Pairing of 10 active spin-½ atoms in shells of a 2:1 prolate trap: quasi-spin bounds

Above one frozen level, the model keeps six levels at ε = 0, 1, 2, 3, 4, 5 (in model units), with room for Ω = 1, 3, 3, 6, 6, 10 time-reversed pairs. All 10 spin-½ atoms are paired (seniority 0). With p_j pairs in level j, and S₊ = Σ S_j₊ creating a pair in any state,
H = 2 p₂ + 4 p₃ + 6 p₄ + 8 p₅ + 10 p₆ − G S₊S₋, G = 0.3.
Bound the lowest energy E in this sector.

Bounds are rounded outwards (lower ones down, upper ones up), and the terms that go into them to the safe side. Gaps come from the printed numbers, unless stated otherwise.

The levels are quasi-spins 1/2, 3/2, 3/2, 3, 3, 5, with S_j₊S_j₋ = p_j(Ω_j − p_j + 1). The Fermi sea p = (1, 3, 1, 0, 0, 0) gives E ≤ 10 − 0.3·(1·1 + 3·1 + 1·3) = 7.9. The total quasi-spin is ≤ 29/2, so its Casimir gives S₊S₋ ≤ 5·25 = 125 and E ≥ 10 − 0.3·125 = −27.5. The state φ that attains 125 fills each level to 5/29, and has energy (5/29)·202 − 37.5 ≤ −2.67.

Schur complement. The state φ draws 5 of 29 places without replacement, so its energy variance is (5·24/28)·[1660/29 − (202/29)²] ≤ 37.385. Orthogonal to φ the quasi-spin is ≤ 27/2, so S₊S₋ ≤ 4·24 and H ≥ 10 − 0.3·96 = −18.8. With φ's energy rounded down, the lower root of (−2.673 − E)(−18.8 − E) = 37.385 gives E ≥ −20.86.

Cooper pairs as bosons. Since p_j ≥ S_j₊S_j₋/Ω_j, Cauchy–Schwarz shows that each pair has at least the energy z, for any z < 0 with G Σ Ω_j/(2ε_j − z) ≤ 1. At z = −3.021 that sum is 0.3·(1/3.021 + 3/5.021 + 3/7.021 + 6/9.021 + 6/11.021 + 10/13.021) < 1, so E ≥ 5·(−3.021) ≥ −15.11.

Two-level pieces. Write H as a sum of five pieces, each with one step of the spectrum and a share of G, so that E is at least the sum of their minima. With q pairs above level k, a piece is tridiagonal in q, for two quasi-spins that Perron–Frobenius makes maximal.
k | piece | quasi-spins | q | lowest ≥
1 | 2 q − 0.015 S₊S₋ | 1/2, 14 | 4 to 5 | 6.469
2 | 2 q − 0.081 S₊S₋ | 2, 25/2 | 1 to 5 | −2.791
3 | 2 q − 0.084 S₊S₋ | 7/2, 11 | 0 to 5 | −4.555
4 | 2 q − 0.075 S₊S₋ | 13/2, 8 | 0 to 5 | −5.738
5 | 2 q − 0.045 S₊S₋ | 19/2, 5 | 0 to 5 | −4.059
Piece 1 has diagonal (6.485, 8.2) and off-diagonal −0.015·(√120). Shifted by −6.469, its pivots are 0.0160, 0.044 > 0.
Piece 2 has diagonal (−0.349, −0.374, −0.075, 0.548, 1.495) and off-diagonal −0.081·(√192, √414, √528, √420). Shifted by 2.791, its pivots are 2.44, 1.90, 1.29, 0.648, 0.032 > 0.
Piece 3 has diagonal (−1.26, −1.192, −0.788, −0.048, 1.028, 2.44) and off-diagonal −0.084·(√330, √672, 30, √912, √630). Shifted by 4.555, its pivots are 3.30, 2.66, 1.98, 1.30, 0.644, 0.092 > 0.
Summing all five, E ≥ −10.68.

Barta. No off-diagonal element of H is positive, so E is at least the least local energy Hψ/ψ of any ψ > 0. With the amplitude Π x_j^p_j on each placement of the 5 pairs, Hψ/ψ = Σ 2ε_j p_j − G[5 + (Σ p_j/x_j)(Σ (Ω_j − p_j) x_j)]. For x = 1, 0.808, 0.562, 0.429, 0.35, 0.296, the five lowest of the 184 fillings p and the highest are
(0, 0, 0, 0, 5, 0): 40 − 0.3·(5 + 14.286·10.994) ≥ −8.62
(0, 0, 0, 0, 0, 5): 50 − 0.3·(5 + 16.892·11.264) ≥ −8.59
(0, 0, 0, 0, 4, 1): 42 − 0.3·(5 + 14.807·11.048) ≥ −8.58
(0, 0, 0, 5, 0, 0): 30 − 0.3·(5 + 11.6551·10.599) ≥ −8.56
(1, 0, 0, 4, 0, 0): 24 − 0.3·(5 + 10.3241·10.028) ≥ −8.56
(0, 3, 0, 0, 0, 2): 26 − 0.3·(5 + 10.47·9.728) ≥ −6.06
So E ≥ −8.62.

The projected BCS state (S₁₊ + 0.73 S₂₊ + 0.53 S₃₊ + 0.41 S₄₊ + 0.33 S₅₊ + 0.27 S₆₊)⁵|0⟩/5! has a squared norm of about 27.6, the t⁵ coefficient of (1 + t) (1 + 0.5329 t)³ (1 + 0.2809 t)³ (1 + 0.1681 t)⁶ (1 + 0.1089 t)⁶ (1 + 0.0729 t)¹⁰. It has ⟨p⟩ ≈ 0.570, 1.21, 0.764, 0.999, 0.679, 0.780 and, from unrounded values, Σ 2ε_j⟨p_j⟩ ≤ 24.69222 and ⟨S₊S₋⟩ ≥ 107.51796, so E ≤ 24.69222 − 0.3·107.51796 ≤ −7.5631. Barta's least and greatest local energies Hψ/ψ for a converged ψ > 0 (184 components, 20 ms) give −7.5696 ≤ E ≤ −7.5695, with ⟨p⟩ ≈ 0.573, 1.21, 0.776, 0.994, 0.666, 0.781. That upper bound is a gain of 15.4695 on the sea, of which this projected state misses 0.041%.

The column G = 0.3 gives the gap from each lower bound above to −7.5695, as a share of that gain. The other two use their own gains, and retuned, unrounded bounds.
method | G = 0.075 | G = 0.3 | G = 1.2 | time
Casimir | 2189% | 129% | 20% | <1 ms
Schur | 2026% | 86% | 1.5% | <1 ms
bosons | 33% | 49% | 12% | 0.2 s
two-level pieces | 359% | 20% | 0.72% | 90 ms
Barta | 181% | 6.8% | 0.16% | 50 ms